Bose–Hubbard model on the lattice of corner-sharing octahedra at filling 1/2

Each site of the infinite lattice of corner-sharing octahedra (the anion sites of a cubic perovskite) holds any number of bosons, n = b†b. A site has 8 neighbours.
H = −Σ_⟨ij⟩ K_ij + Σ u_i, with K_ij = b_i†b_j + h.c. and u = 15n(n − 1).
Bound e, the lowest energy per site at mean density ⟨n⟩ = 1/2.

Bounds and percentage ranges are rounded outwards (lower ends down, upper ends up). Gaps and other percentages come from the printed numbers.

Anderson's bound writes H as a sum of overlapping cluster Hamiltonians h, each at least its lowest level. Single bonds need no chemical potential here. Each h conserves N = Σ n, so small N can be diagonalized (levels at or near the minimum are rounded down, to certified floors). For the tail of large N, h is bounded by a sum of one-site floors, since ±K_ij ≤ n_i + n_j.
A bond has h = −K₁₂ + (1/8)(u₁ + u₂). On |1, 1⟩, |2, 0⟩ (symmetrized) it is [0, −2; −2, 15/4]. For N = 0…2 the lowest levels are 0, −1.0001, −0.866. For whole n the floor is 1.875n² − 2.875n ≥ 3n − 4.25 on each end, so h ≥ 3N − 8.5, which is at least 0.5 from N = 3 on. So e ≥ 4 × (−1.0001) ≥ −4.001.

For the star of bonds around a site, let h be 0.52u + 1.16n at the centre, plus the mean of 0.48u + 1.11n − 4K over its 8 neighbours. For N = 0…7 the lowest levels are 0, −0.854, −1.29, −1.542, −1.6604, −1.66, −1.541, −1.29, and none is below −0.868 from there to N = 11. For whole n the floor is 7.8n² − 10.64n ≥ 1.4n − 4.24 on the centre and 0.9n² − 1.26125n ≥ 1.4n − 1.76125 on each of 8 tips, so h ≥ 1.4N − 18.33, which is at least −1.53 from N = 12 on. The stars add up to H with u replaced by u + 2.27n, so e ≥ −1.135 − 1.6604 ≥ −2.796.

Trial states bound e from above. The best Gutzwiller product of one-site states that was found has probabilities P(0), P(1), … ≈ 0.517, 0.467, 0.016, <0.001, … with |⟨b⟩| = 0.62. From its unrounded amplitudes, on-site energy 0.495 and hopping −3.04 give e ≤ −2.545. Products of clusters of 2 sites, holding 1/8 of the bonds, give −2.553. Those of 3 sites, holding 1/4 of the bonds, give −2.562. Those of 4 sites, holding 5/16 of the bonds, give −2.566.

In the table, a cluster's bonds first have equal weights within a class, each with its share of its ends. Then each u, n and bond gets its own weight. The chemical potential is optimized for every entry. Sectors up to the listed N are certified one by one, on symmetric states, which hold the lowest level by Perron–Frobenius. A star's rim is the bonds among its tips. Gaps from the reweighted bounds to −2.566 are relative to T = 3.05, the size of the hopping energy in the cluster product.
clusters | sites | N ≤ | states in the largest sector | e ≥ (equal) | e ≥ (reweighted) | gap | seconds
bonds | 2 | 24 | 13 | −4.001 | −4.001 | 47% | 0.07
triangles | 3 | 5 | 5 | −3.186 | −3.186 | 20% | 0.03
two triangles on one bond | 4 | 6 | 30 | −3.179 | −3.167 | 20% | 0.1
stars | 9 | 13 | 347 | −2.797 | −2.796 | 7.5% | 0.4
stars with their rims | 9 | 13 | 4115 | −2.850 | −2.795 | 7.5% | 0.9

Once averaged over the lattice's symmetries, a state has the same ⟨n⟩, ⟨u⟩ and ⟨K⟩ throughout each class, and reweighting exploits that. The optimum of the equally weighted stars with their rims has these uncertified averages:
part | averages | its best share of the class's u or K
α: 1 site of degree 8 | ⟨n⟩ = 0.49, ⟨u⟩ = 0.427 | 0.50
β: 8 sites of degree 3 | ⟨n⟩ = 0.50, ⟨u⟩ = 0.403 | 0.50
8 bonds α–β | ⟨K⟩ = 0.78 | 0.95
8 bonds β–β | ⟨K⟩ = 0.85 | 0.05
After reweighting, ⟨u⟩ = 0.431 on sites and ⟨K⟩ = 0.81 on bonds. Leaving the weights of n, of u or of the bonds unoptimized gives −2.813, −2.831 or −2.849. With all weights free, also making equivalent sites agree on every P(n) up to n = 4 adds nothing visible. At the reweighted optimum (−2.795) the 9-site cluster has N = 4 and 5 with weights 0.50 and 0.50, and P(n) ≈ 0.514, 0.472, 0.014, <0.001, … on a site of degree 8, against 0.516, 0.468, 0.016, <0.001, … in the cluster product. Thus −2.795 ≤ e ≤ −2.566, and the Gutzwiller bound is too high by 0.68% to 8.2% of T.

With the hopping scaled by s, using reweighted stars with their rims:
s | e ≥ | Gutzwiller e ≤ | its largest |⟨b⟩|
1/4 | −0.602 | −0.534 | 0.53
1/2 | −1.276 | −1.138 | 0.57
3/4 | −2.010 | −1.812 | 0.59
5/4 | −3.620 | −3.328 | 0.63
3/2 | −4.476 | −4.150 | 0.65
2 | −6.255 | −5.876 | 0.67
As e is concave in s, the true hopping energy at s = 1 is at least (−6.255 + 2.566)/1 = −3.689 and at most (−2.566 + 0.602)/0.75 < −2.618.